Exactly solvable pieces for the spin-1/2 Heisenberg model on a bond-depleted triangular lattice, J = (1/4, 1, 1/3)

Spins 1/2 sit on an infinite triangular lattice with 2/9 of its bonds removed. Its 2D cell has three sites (A1, A2, B), and B(1,−1) is B shifted by (1,−1) cells. Each cell's seven bonds form three symmetry classes:
class 1, J₁ = 1/4: A1–B, A1–B(1,−1), A2–B, A2–B(1,−1) (making one-dimensional strands)
class 2, J₂ = 1: A1–A2(−1,0), A1–A2(0,−1) (making chains)
class 3, J₃ = 1/3: A1–A2 (making dimers)
H = Σ J Sᵢ·Sⱼ counts each bond once, with ħ = 1. Bound the ground-state energy per site, e.

Decimal bounds are rounded outwards (lower ones down, upper ones up). Gaps and percentages come from the printed numbers.

Let cₖ be the mean of ⟨S·S⟩ over class k. The classes have 4/3, 2/3 and 1/3 bonds per site, so e = (1/3)c₁ + (2/3)c₂ + (1/9)c₃. An operator inequality on a small piece, averaged over its symmetry copies, constrains c₁, c₂ and c₃ in any state. Minimizing e under such constraints gives a lower bound. A piece's sites are numbered as listed, and a sum of spins shares its letter with its quantum number.

Single bonds allow −3/4 ≤ c₁, c₂, c₃ ≤ 1/4, so e ≥ −5/6, with the optimum c = (−3/4, −3/4, −3/4).

Stars.
(a) On the three-arm star {A1, A2, A2(−1,0), A2(0,−1)}, K = S₂+S₃+S₄ and T = S₁+K give S₁·K = (1/2)T(T+1) − (1/2)K(K+1) − 3/8, with minimum −5/4 at (K, T) = (3/2, 1) (next −3/4 at (1/2, 0), then 1/4 at (1/2, 1)). Its bonds 1–3, 1–4 (class 2) and 1–2 (class 3) give 2c₂ + c₃ ≥ −5/4, which the last optimum's −9/4 violates.
(b) The three-arm star {A1, B, A2(−1,0), A2(0,−1)} has the levels of (a). Its bonds 1–2 (class 1) and 1–3, 1–4 (class 2) give c₁ + 2c₂ ≥ −5/4, which the last optimum's −9/4 violates.
(c) On the four-arm star {A1, B, A2(−1,0), A2(0,−1), B(1,−1)}, K = S₂+S₃+S₄+S₅ and T = S₁+K give S₁·K = (1/2)T(T+1) − (1/2)K(K+1) − 3/8, with minimum −3/2 at (K, T) = (2, 3/2) (next −1 at (1, 1/2), then 0 at (0, 1/2)). Its bonds 1–2, 1–5 (class 1) and 1–3, 1–4 (class 2) give 2c₁ + 2c₂ ≥ −3/2, which the last optimum's −3 violates.
By (a), (b) and (c), e = (1/9)(2c₂ + c₃) + (1/9)(c₁ + 2c₂) + (1/9)(2c₁ + 2c₂) ≥ −5/36 − 5/36 − 1/6 = −4/9, now at c = (−1/4, −1/2, −1/4).

Simplices gain nothing, as c = (−1/4, −1/2, −1/4) still satisfies the one inequality kept for these pieces: 2c₁ + c₃ ≥ −3/4, from equal weights on the triangle {A1, A2, B}.

Complete multipartite pieces gain nothing, as c = (−1/4, −1/2, −1/4) still satisfies both inequalities kept for these pieces: 4c₁ ≥ −2, from equal weights on the square {A1, A2, B, B(1,−1)} (opposite corners first); and 2c₁ + 2c₂ ≥ −2, from equal weights on the square {A1, B(0,−1), A2(−1,0), A2(0,−1)} (opposite corners first).

Pieces with weighted inner bonds.
(d) On the 6-site piece {A1, A2(−1,0), A2(0,−1), A2, B, B(1,−1)}, K = S₅+S₆, L = S₄+K, M = S₂+S₃+L and T = S₁+M give 3S₁·M + S₄·K = (3/2)T(T+1) − (3/2)M(M+1) + (1/2)L(L+1) − (1/2)K(K+1) − 3/2, with minimum −19/4 at (K, L, M, T) = (1, 1/2, 3/2, 1) and (1, 3/2, 5/2, 2) (next −15/4 at (0, 1/2, 3/2, 1)). Its bonds 1–5, 1–6, 4–5, 4–6 (class 1), 1–2, 1–3 (class 2) and 1–4 (class 3), counted with their weights, give 8c₁ + 6c₂ + 3c₃ ≥ −19/4, which the last optimum's −23/4 violates.
The new optimum also rests on a piece of an earlier kind.
(e) On the two-arm star {A1, A2(−1,0), A2(0,−1)}, K = S₂+S₃ and T = S₁+K give S₁·K = (1/2)T(T+1) − (1/2)K(K+1) − 3/8, with minimum −1 at (K, T) = (1, 1/2) (next 0 at (0, 1/2), then 1/2 at (1, 3/2)). Its two bonds of class 2 give 2c₂ ≥ −1, which the last optimum's −1 just meets.
By (e), (b) and (d), e = (5/27)(2c₂) + (1/27)(c₁ + 2c₂) + (1/27)(8c₁ + 6c₂ + 3c₃) ≥ −5/27 − 5/108 − 19/108 = −11/27, now at c = (−1/4, −1/2, 1/12).

Trial states give upper bounds.
Point the spins in a plane, with A1 at 0°, A2 at 80°, B at 220°, and turn them by 260° and 260° per cell along the two axes. Then c₁ = (1/4)cos 140°, c₂ = (1/4)cos 180° and c₃ = (1/4)cos 80°, so e ≤ −0.2256.
Put B down and A1 and A2 up, reversing with each step along the first or second axis. Then 4 of 4, 2 of 2 and 0 of 1 bonds are antiparallel, so c = (−1/4, −1/4, 1/4) and e ≤ −2/9 < −0.2222.
On each antiparallel bond of class 2, with i up and j down, now apply exp(−2iθ SˣᵢSʸⱼ), and write s = sin θ, u = cos θ. These gates commute, and a partner of spin S shortens a site's mean spin by u^(2S). Summing 2S over a site's partners gives m = 2 (A1, A2) and 0 (B). With g = uᵐ⁻¹, a gated bond's ⟨S·S⟩ is multiplied by gᵢgⱼ + s(gᵢ + gⱼ), and any other's by u^(2S) for each partner that its ends don't share:
  c₁ = −(1/4)u²
  c₂ = −(1/4)u² − (1/2)su
  c₃ = (1/4)u⁴
At s = 0.49, c ≈ (−0.18998, −0.40355, 0.14436) and e ≤ −0.3163.
Or isolate the bond {A1, A2(−1,0)}, repeated in every cell, and leave the other spin unpolarized. Rotation-averaged ground states make all other bonds vanish. So e ≤ (−3/4)/3 = −1/4 = −0.25.

Each row keeps the pieces above it, except in the last column. Gaps run from the exact fractions above to the −0.3163 of the gated state, relative to its magnitude.
pieces added | inequalities kept for these pieces (the strongest for each left side) | e ≥ | gap | e ≥ from these and single bonds
single bonds | 6 | −0.8334 | 163% | −0.8334
stars | 13 | −0.4445 | 41% | −0.4445
simplices | 1 | −0.4445 | 41% | −0.6389
complete multipartite pieces | 2 | −0.4445 | 41% | −0.6667
pieces with weighted inner bonds | 22 | −0.4075 | 29% | −0.5000
The last column also rests on:
  3c₁ + 4c₂ + 2c₃ ≥ −11/4, from weights 2 (1–2, 1–3, 1–4, 1–5) and 1 (4–5) on the 5-site piece {A1, A2(−1,0), A2(0,−1), A2, B}
  for simplices, e = (2/3)c₂ + (1/18)(−c₃) + (1/6)(2c₁ + c₃) ≥ −1/2 − 1/72 − 1/8 = −23/36
  for complete multipartite pieces, e = (1/3)c₂ + (1/9)c₃ + (1/6)(2c₁ + 2c₂) ≥ −1/4 − 1/12 − 1/3 = −2/3
  for pieces with weighted inner bonds, e = (2/9)c₂ + (1/9)(−c₃) + (1/9)(3c₁ + 4c₂ + 2c₃) ≥ −1/6 − 1/36 − 11/36 = −1/2
Of the inequalities kept in all rows together, 29 aren't printed above, as no bound in the table needs them.

So −0.4075 ≤ e ≤ −0.3163. The gated state leaves slack 0.1929 in (e), 0.2529 in (b) and 1.2419 in (d). Multiplied by 5/27, 1/27 and 1/27, that is 39%, 10% and 50% of the gap of 0.0912 (99% in all, owing to rounding). With e ≤ −0.3163, single bonds and the lettered inequalities force −0.474 ≤ c₁ ≤ 0.135; −0.500 ≤ c₂ ≤ −0.276; c₃ ≥ −0.640. Separable pairs have c₂ ≥ −1/4, so there are entangled bonds in class 2.

Varying J₁ alone also uses:
  3c₁ + 4c₂ + 2c₃ ≥ −11/4, as above
  8c₁ + 2c₃ ≥ −5/2, from weights 2 (1–2, 1–3, 1–4, 1–5) and 1 (2–3, 4–5) on the bow tie {B, A1, A2, A1(−1,1), A2(−1,1)}
The bound is then a broken line:
J₁ | optimal c | e ≥
0 to 1/8 | (−1/12, −1/2, −1/4) | −13/36 − (1/9)J₁
1/8 to 2/9 | (−5/28, −1/2, −3/28) | −29/84 − (5/21)J₁
2/9 to 5/9 | (−1/4, −1/2, 1/12) | −35/108 − (1/3)J₁
5/9 to 5/6 | (−7/20, −2/5, 3/20) | −1/4 − (7/15)J₁
5/6 to 2 | (−3/8, −3/8, 1/4) | −2/9 − (1/2)J₁